Grand potential of free fermions on the NiAs net with two types of bond at T = 1

The infinite NiAs net has sites A, B, C and D in each cell (r₁,r₂,r₃). With a bare letter meaning cell 0, the bonds of type 1 are the translates of A–B, A–B(1,0,0), A–B(0,1,0), A–D(0,0,−1), A–D(1,0,−1) and A–D(0,1,−1); those of type 2 are the translates of B–C, B–C(1,0,0), B–C(0,1,0), C–D, C–D(−1,0,0) and C–D(0,−1,0). Spinless fermions hop with the one-particle matrix h, whose elements are −1 on type 1 and −2 on type 2, at zero chemical potential. With Boltzmann's constant 1, bound W = −T ln 2 − Ω, where Ω is the grand potential per site.

Bounds are rounded outwards (lower ones down, upper ones up), and the gaps between them come from the printed numbers.

Over h's eigenvalues ε, Ω = ⟨ε⟩/2 − T⟨ln 2cosh(ε/2T)⟩. So W is the mean of g(x) = ln cosh((1/2)√x) over the spectrum of x = h². As a sum of T ln(1 + x/ν²) over Matsubara frequencies ν, g has derivatives of alternating sign. The absolute entries of h map the site weights (2, 3, 4, 3) to (18, 30, 36, 30), at most 10 times as much, so x ≤ 100.

Summing the squares in a row of hᵏ gives the diagonal of h²ᵏ.
At A, h²: 6×1² = 6; h⁴: 6² + 6×4² + 12×2² = 180; h⁶: 6×30² + 6×20² + 6×12² + 6×8² + 12×6² + 12×4² = 9672; h⁸: 6×240² + 180² + 6×140² + 6×96² + 14×60² + 12×32² + 6×24² + 12×20² + 6×12² + 12×8² + 12×4² = 623664.
At B and D, h²: 3×2² + 3×1² = 15; h⁴: 15² + 12² + 6×5² + 6×4² + 3² + 6×1² = 630; h⁶: 3×90² + 3×36² + 3×30² + 3×20² + 6×18² + 3×12² + 3×10² + 3×8² + 6×6² + 9×4² + 6×2² = 35340; h⁸: 630² + 600² + 6×336² + 6×320² + 150² + 6×84² + 12×80² + 2×60² + 6×42² + 6×40² + 12×32² + 6×20² + 6×10² + 12×8² + 12×4² = 2233944.
At C, h²: 6×2² = 24; h⁴: 24² + 6×8² + 6×4² + 6×2² = 1080; h⁶: 6×90² + 6×36² + 12×18² + 6×10² + 6×4² + 12×2² = 61008; h⁸: 1080² + 6×576² + 6×240² + 6×144² + 6×140² + 6×72² + 14×60² + 12×32² + 12×20² + 12×8² + 12×4² = 3844224.

For k = 0, 1, …, the moments mₖ = ⟨xᵏ⟩ begin 1, 15, 630, 35340, 2233944, 150757200, 10618224480, 771359112000. The means of (100 − x)xᵏ begin 85, 870, 27660, 1300056, 72637200, 4457495520.

A Gauss, Radau or Lobatto rule replaces the spectrum by a few weighted nodes with the same moments up to order K, fixing none, one or both ends of x's range as nodes. The others are the roots of a polynomial that is orthogonal under the weight which vanishes at those ends. The rule integrates a Hermite interpolant of g, whose remainder has one sign, so rules with a node at 0 give lower bounds and the others upper bounds.
K = 1: Lobatto gives (17/20) g(0) + (3/20) g(100), so W ≥ 0.646.
   Gauss gives g(15), so W ≤ 1.264.
K = 2: Radau gives (9/14) g(0) + (5/14) g(42), so W ≥ 0.910.
   Radau gives 0.9469 g(174/17) + (81/1526) g(100) ≈ 0.896 + 0.229, so W ≤ 1.125.
K = 3: Lobatto gives 0.5764 g(0) + 0.4012 g(922/29) + (111/4945) g(100) ≈ 0 + 0.854 + 0.097, so W ≥ 0.951.
   Gauss, from the roots of 27x² − 1726x + 8880, gives 0.8222 g(5.643) + 0.17776 g(58.283) ≈ 0.4798 + 0.5554, so W ≤ 1.036.
K = 4: Radau, from the roots of 185x² − 15618x + 220096, gives 0.4651 g(0) + 0.42312 g(17.88) + 0.11173 g(66.54) ≈ 0 + 0.607 + 0.378, so W ≥ 0.985.
   Radau, from the roots of 13285x² − 720338x + 3049776, gives 0.7801 g(4.629) + 0.21025 g(49.593) + 0.009618 g(100) ≈ 0.3843 + 0.5948 + 0.0414, so W ≤ 1.021.
K = 5: Lobatto, from the roots of 635370x² − 47282665x + 553818314, gives 0.4246 g(0) + 0.4332 g(14.56) + 0.1377 g(59.85) + 0.004466 g(100) ≈ 0 + 0.536 + 0.437 + 0.019, so W ≥ 0.992.
   Gauss, from the roots of 255940x³ − 27524805x² + 682803378x − 1946343120, gives 0.69752 g(3.268) + 0.22834 g(32.36) + 0.074141 g(71.92) ≈ 0.253 + 0.492 + 0.263, so W ≤ 1.008.

Gaps are relative to the last row's midpoint, W ≈ 1.00, and some odd K are skipped.
K | W ≥ | W ≤ | gap/W
6 | 0.9979 | 1.0050 | 0.71%
7 | 0.9992 | 1.0025 | 0.33%
8 | 1.0002 | 1.0019 | 0.17%
10 | 1.00081 | 1.00116 | 0.035%
12 | 1.000932 | 1.001011 | 0.0079%
14 | 1.000959 | 1.000979 | 0.0020%
These rules and 14 exact moments took 0.5 s. The high-temperature series begins 15/8 − 105/32 + 589/48 − 527459/8960 ≈ −48.00, with growing terms. At K = 8, knowing only x ≤ 200 gives W ≤ 1.0022, and having no ceiling W ≤ 1.0025, which multiply the gap by 1.2 and 1.4.

The derivatives of ½√x tanh(√x/2T) and of √x alternate too. At K = 14, the first gives the energy −1.38195 ≤ ⟨H − μN⟩ ≤ −1.38176 per site, hence for the entropy s = (⟨H − μN⟩ − Ω)/T, 0.31215 ≤ s ≤ 0.31237. The second gives −1.539 ≤ Ω ≤ −1.494 at T = 0.